From DQ towards DQG, one inequality at a time: formyl fluoride (CHOF), (4e, 4o)

The model geometry is planar Cs, with these bond lengths in Å: C–F 1.33; C–O 1.18; C–H 1.11. Angles: O–C–F 123°, H–C–F 110°. H is the Coulomb Hamiltonian of 4 electrons in the 4 natural orbitals of a ¹A′ CASSCF/cc-pVDZ solution, with 10 inner orbitals (9 a′, 1 a″) kept full. This finite model is defined by its integrals in double precision, and its lower bounds say nothing about the continuum.

Orbitals (Cs labels; main atomic weights):
1 (a′): σ(C–F); F 2p 69%, C 2p 19%
2 (a″): π(C–O); O 2p 65%, C 2p 33%
3 (a″): π*(C–O); C 2p 60%, O 2p 33%
4 (a′): σ*(C–F); C 2p 35%, F 2p 20%, C 2s 20%, non-valence 13%

The determinant Φ with occupations |2200⟩ lies at −212.7603 hartree. E is H's lowest singlet eigenvalue, in millihartree (mEh) from there, and −E will be called the correlation energy. Starting from the DQ lower bound, how much does each short violated inequality of type G buy?

Energy bounds are rounded outwards (lower ones down, upper ones up). The gaps and percentages that follow come from the printed numbers.

⟨H⟩ is linear in the one- and two-electron density matrices (the moments), so its minimum under conditions that every state obeys is a lower bound, here certified in interval arithmetic. The minimizing moments are called the optimum. With annihilators a, occupations n = a†a and their total N, ⟨B†B⟩ ≥ 0 for any linear combination B of monomials aa (D), a†a† (Q) or a†a (G). The moments are spin-invariant, and obey the sum rules ⟨X(N − 4)⟩ = ⟨XS_z⟩ = 0 for X = 1 or a†a.

Full CI (12 ¹A′ functions) gives a state Ψ with the leading weights |2200⟩ 0.9587, |2020⟩ 0.0318, |0202⟩ 0.0090, |0022⟩ 0.0003, |1111⟩ 0.0002 and occupations 1.981, 1.936, 0.064, 0.019. Ψ proves E ≤ −55.283 and is numerically exact, so a lower bound's gap to that is its own slack. DQ gives E ≥ −69.75, a gap of 26% of the correlation energy, and DQG gives E ≥ −55.865 (1.1%, in 0.03 s). Each step below finds a few monomials that expose a violation in the last optimum, imposes the condition on all their combinations (a small block of its matrix), and minimizes again. Progress is given as a share of the way from DQ to DQG. Moments are uncertified, and those of the DQ optimum include the occupations 1.971, 1.949, 0.051, 0.029.

Step 1. The optimum violates G on orbitals 1 [σ(C–F)], 2 [π(C–O)], 3 [π*(C–O)] and 4 [σ*(C–F)]. Take B₁ = a†₃↑a₂↑, B₂ = a†₂↓a₃↓ and B₃ = a†₁↑a₄↑.
rounded mean of | Ψ | DQ
B₁†B₁ = n₂↑(1−n₃↑) = n₂↑ − n₂↑n₃↑ | 0.968 | 0.974
B₂†B₂ = (1−n₂↓)n₃↓ = n₃↓ − n₂↓n₃↓ | 0.032 | 0.026
B₃†B₃ = (1−n₁↑)n₄↑ = n₄↑ − n₁↑n₄↑ | 0.009 | 0.015
B₁†B₂ = a†₂↑a₃↑a†₂↓a₃↓ = a†₂↑a†₂↓a₃↓a₃↑ | −0.176 | −0.179
B₁†B₃ = a†₂↑a₃↑a†₁↑a₄↑ = −a†₁↑a†₂↑a₄↑a₃↑ | 0.000 | −0.119
B₂†B₃ = a†₃↓a₂↓a†₁↑a₄↑ = −a†₁↑a†₃↓a₄↑a₂↓ | 0.000 | −0.001
For B = B₁ + 3B₂ + 3B₃, the last column gives ⟨B†B⟩ = 0.974 + 9×0.026 + 9×0.015 − 6×0.179 − 6×0.119 − 18×0.001 = −0.463, against 0.281 in Ψ. Then E ≥ −61.75, up by 8.00, and 58% of the way.

Step 2. The optimum violates G on orbital 4 [σ*(C–F)]. For B = a†₄↑a₄↓, B†B = (1−n₄↑)n₄↓ = n₄↓ − n₄↑n₄↓ has the rounded mean 0.000 in Ψ, but −0.004 in that optimum. Then E ≥ −60.44, up by 1.31, and 67% of the way.

Step 3. The optimum violates G on orbitals 1 [σ(C–F)] and 3 [π*(C–O)]. Take B₁ = a†₃↑a₃↓ and B₂ = a†₁↑a₁↓.
rounded mean of | Ψ | after step 2
B₁†B₁ = (1−n₃↑)n₃↓ = n₃↓ − n₃↑n₃↓ | 0.0001 | 0.0000
B₂†B₂ = (1−n₁↑)n₁↓ = n₁↓ − n₁↑n₁↓ | 0.0001 | 0.0000
B₁†B₂ = a†₃↓a₃↑a†₁↑a₁↓ = a†₁↑a†₃↓a₃↑a₁↓ | 0.0000 | 0.0035
In the last column B₁ has a mean square of about zero, which by Cauchy–Schwarz leaves no room for such a cross term. For B = B₁ − B₂, ⟨B†B⟩ = 0.0000 + 0.0000 − 2×0.0035 = −0.0070, against 0.0002 in Ψ. Then E ≥ −60.00, up by 0.44, and 70% of the way.

Step 4. The optimum violates G on orbitals 1 [σ(C–F)], 2 [π(C–O)], 3 [π*(C–O)] and 4 [σ*(C–F)]. Take B₁ = a†₄↓a₁↓, B₂ = a†₃↓a₂↓ and B₃ = a†₁↑a₄↑.
rounded mean of | Ψ | after step 3
B₁†B₁ = n₁↓(1−n₄↓) = n₁↓ − n₁↓n₄↓ | 0.991 | 0.989
B₂†B₂ = n₂↓(1−n₃↓) = n₂↓ − n₂↓n₃↓ | 0.968 | 0.968
B₃†B₃ = (1−n₁↑)n₄↑ = n₄↑ − n₁↑n₄↑ | 0.009 | 0.011
B₁†B₂ = a†₁↓a₄↓a†₃↓a₂↓ = −a†₁↓a†₃↓a₄↓a₂↓ | 0.002 | 0.008
B₁†B₃ = a†₁↓a₄↓a†₁↑a₄↑ = a†₁↑a†₁↓a₄↓a₄↑ | −0.096 | −0.105
B₂†B₃ = a†₂↓a₃↓a†₁↑a₄↑ = −a†₁↑a†₂↓a₄↑a₃↓ | −0.007 | −0.069
For B = B₁ + B₂ + 9B₃, the last column gives ⟨B†B⟩ = 0.989 + 0.968 + 81×0.011 + 2×0.008 − 18×0.105 − 18×0.069 = −0.268, against 0.838 in Ψ. Then E ≥ −56.72, up by 3.28, and 94% of the way.

Step 5. The optimum violates G on orbitals 1 [σ(C–F)], 2 [π(C–O)], 3 [π*(C–O)] and 4 [σ*(C–F)]. Take B₁ = a†₃↓a₂↓, B₂ = a†₂↑a₃↑ and B₃ = a†₁↑a₄↑.
rounded mean of | Ψ | after step 4
B₁†B₁ = n₂↓(1−n₃↓) = n₂↓ − n₂↓n₃↓ | 0.9678 | 0.9669
B₂†B₂ = (1−n₂↑)n₃↑ = n₃↑ − n₂↑n₃↑ | 0.0321 | 0.0331
B₃†B₃ = (1−n₁↑)n₄↑ = n₄↑ − n₁↑n₄↑ | 0.0093 | 0.0099
B₁†B₂ = a†₂↓a₃↓a†₂↑a₃↑ = a†₂↑a†₂↓a₃↓a₃↑ | −0.1762 | −0.1787
B₁†B₃ = a†₂↓a₃↓a†₁↑a₄↑ = −a†₁↑a†₂↓a₄↑a₃↓ | −0.0071 | −0.0174
B₂†B₃ = a†₃↑a₂↑a†₁↑a₄↑ = −a†₁↑a†₃↑a₄↑a₂↑ | 0.0020 | −0.0067
For B = B₁ + 4B₂ + 3B₃, the last column gives ⟨B†B⟩ = 0.9669 + 16×0.0331 + 9×0.0099 − 8×0.1787 − 6×0.0174 − 24×0.0067 = −0.1092, against 0.1609 in Ψ. Then E ≥ −56.65, up by 0.07, and 94% of the way.

Step 6. The optimum violates G on orbitals 1 [σ(C–F)], 3 [π*(C–O)] and 4 [σ*(C–F)]. Take B₁ = a†₄↓a₁↓, B₂ = n₃↑ and B₃ = a†₁↑a₄↑.
rounded mean of | Ψ | after step 5
B₁†B₁ = n₁↓(1−n₄↓) = n₁↓ − n₁↓n₄↓ | 0.9905 | 0.9901
B₂†B₂ = n₃↑ | 0.0322 | 0.0329
B₃†B₃ = (1−n₁↑)n₄↑ = n₄↑ − n₁↑n₄↑ | 0.0093 | 0.0099
B₁†B₂ = n₃↑a†₁↓a₄↓ | 0.0002 | 0.0077
B₁†B₃ = a†₁↓a₄↓a†₁↑a₄↑ = a†₁↑a†₁↓a₄↓a₄↑ | −0.0959 | −0.0973
B₂†B₃ = n₃↑a†₁↑a₄↑ | 0.0002 | 0.0097
For B = B₁ − 2B₂ + 8B₃, the last column gives ⟨B†B⟩ = 0.9901 + 4×0.0329 + 64×0.0099 − 4×0.0077 − 16×0.0973 − 32×0.0097 = −0.1427, against 0.1729 in Ψ. Then E ≥ −56.58, up by 0.07, and 95% of the way.

Step 7. The optimum violates G on orbitals 1 [σ(C–F)], 2 [π(C–O)] and 3 [π*(C–O)]. Take B₁ = a†₃↑a₂↓, B₂ = a†₂↑a₃↓ and B₃ = a†₁↑a₁↓.
rounded mean of | Ψ | after step 6
B₁†B₁ = n₂↓(1−n₃↑) = n₂↓ − n₂↓n₃↑ | 0.9678 | 0.9672
B₂†B₂ = (1−n₂↑)n₃↓ = n₃↓ − n₂↑n₃↓ | 0.0321 | 0.0328
B₃†B₃ = (1−n₁↑)n₁↓ = n₁↓ − n₁↑n₁↓ | 0.0001 | 0.0001
B₁†B₂ = a†₂↓a₃↑a†₂↑a₃↓ = −a†₂↑a†₂↓a₃↓a₃↑ | 0.1762 | 0.1777
B₁†B₃ = a†₂↓a₃↑a†₁↑a₁↓ = a†₁↑a†₂↓a₃↑a₁↓ | 0.0000 | −0.0030
B₂†B₃ = a†₃↓a₂↑a†₁↑a₁↓ = a†₁↑a†₃↓a₂↑a₁↓ | 0.0000 | −0.0030
For B = B₁ − 5B₂ − 5B₃, the last column gives ⟨B†B⟩ = 0.9672 + 25×0.0328 + 25×0.0001 − 10×0.1777 + 10×0.0030 − 50×0.0030 = −0.1073, against 0.0108 in Ψ. Then E ≥ −56.47, up by 0.11, and 96% of the way.

Step 8. The optimum violates G on orbitals 1 [σ(C–F)], 2 [π(C–O)], 3 [π*(C–O)] and 4 [σ*(C–F)]. Take B₁ = a†₄↑a₁↓, B₂ = a†₃↑a₂↓ and B₃ = a†₁↑a₄↓.
rounded mean of | Ψ | after step 7
B₁†B₁ = n₁↓(1−n₄↑) = n₁↓ − n₁↓n₄↑ | 0.9905 | 0.9901
B₂†B₂ = n₂↓(1−n₃↑) = n₂↓ − n₂↓n₃↑ | 0.9678 | 0.9671
B₃†B₃ = (1−n₁↑)n₄↓ = n₄↓ − n₁↑n₄↓ | 0.0093 | 0.0099
B₁†B₂ = a†₁↓a₄↑a†₃↑a₂↓ = −a†₁↓a†₃↑a₄↑a₂↓ | 0.0019 | 0.0077
B₁†B₃ = a†₁↓a₄↑a†₁↑a₄↓ = −a†₁↑a†₁↓a₄↓a₄↑ | 0.0959 | 0.0972
B₂†B₃ = a†₂↓a₃↑a†₁↑a₄↓ = −a†₁↑a†₂↓a₄↓a₃↑ | 0.0071 | 0.0421
For B = 2B₁ + B₂ − 18B₃, the last column gives ⟨B†B⟩ = 4×0.9901 + 0.9671 + 324×0.0099 + 4×0.0077 − 72×0.0972 − 36×0.0421 = −0.3481, against 0.7902 in Ψ. Then E ≥ −56.36, up by 0.11, and 96% of the way.

Step 9. The optimum violates G on orbitals 1 [σ(C–F)], 3 [π*(C–O)] and 4 [σ*(C–F)]. Take B₁ = a†₄↑a₁↓, B₂ = a†₁↑a₄↓ and B₃ = a†₃↑a₃↓.
rounded mean of | Ψ | after step 8
B₁†B₁ = n₁↓(1−n₄↑) = n₁↓ − n₁↓n₄↑ | 0.9905 | 0.9901
B₂†B₂ = (1−n₁↑)n₄↓ = n₄↓ − n₁↑n₄↓ | 0.0093 | 0.0099
B₃†B₃ = (1−n₃↑)n₃↓ = n₃↓ − n₃↑n₃↓ | 0.0001 | 0.0003
B₁†B₂ = a†₁↓a₄↑a†₁↑a₄↓ = −a†₁↑a†₁↓a₄↓a₄↑ | 0.0959 | 0.0969
B₁†B₃ = a†₁↓a₄↑a†₃↑a₃↓ = −a†₁↓a†₃↑a₄↑a₃↓ | 0.0000 | −0.0014
B₂†B₃ = a†₄↓a₁↑a†₃↑a₃↓ = −a†₃↑a†₄↓a₃↓a₁↑ | 0.0000 | −0.0014
For B = B₁ − 9B₂ − 9B₃, the last column gives ⟨B†B⟩ = 0.9901 + 81×0.0099 + 81×0.0003 − 18×0.0969 + 18×0.0014 − 162×0.0014 = −0.1295, against 0.0257 in Ψ. Then E ≥ −56.35, up by 0.01, and 97% of the way.

Step 10. The optimum violates G on orbitals 2 [π(C–O)], 3 [π*(C–O)] and 4 [σ*(C–F)]. Take B₁ = a†₃↓a₂↓, B₂ = a†₂↑a₃↑ and B₃ = n₄↑.
rounded mean of | Ψ | after step 9
B₁†B₁ = n₂↓(1−n₃↓) = n₂↓ − n₂↓n₃↓ | 0.9678 | 0.9673
B₂†B₂ = (1−n₂↑)n₃↑ = n₃↑ − n₂↑n₃↑ | 0.0321 | 0.0327
B₃†B₃ = n₄↑ | 0.0094 | 0.0100
B₁†B₂ = a†₂↓a₃↓a†₂↑a₃↑ = a†₂↑a†₂↓a₃↓a₃↑ | −0.1762 | −0.1767
B₁†B₃ = n₄↑a†₂↓a₃↓ | 0.0000 | 0.0030
B₂†B₃ = n₄↑a†₃↑a₂↑ | 0.0000 | 0.0035
For B = B₁ + 5B₂ − 2B₃, the last column gives ⟨B†B⟩ = 0.9673 + 25×0.0327 + 4×0.0100 − 10×0.1767 − 4×0.0030 − 20×0.0035 = −0.0242, against 0.0459 in Ψ. Then E ≥ −56.32, up by 0.03, and 97% of the way.

Some later steps, taken in the same way:
step | type | the block's lowest eigenvalue | E ≥ | of the way | gap over −E
15 | G | −0.000016 | −56.30 | 97% | 1.8%

At step 10, withdrawing the block of step 1, 2, 3, 4, 5, 6, 7, 8, 9 or 10 would cost 0.28, under 0.01, 0.02, 3.30, under 0.01, 0.13, under 0.01, 0.15, 0.03 or 0.03 mEh. After step 15 the search finds nothing more to add. After step 15, the whole matrix still has an eigenvalue of −0.0050 in G.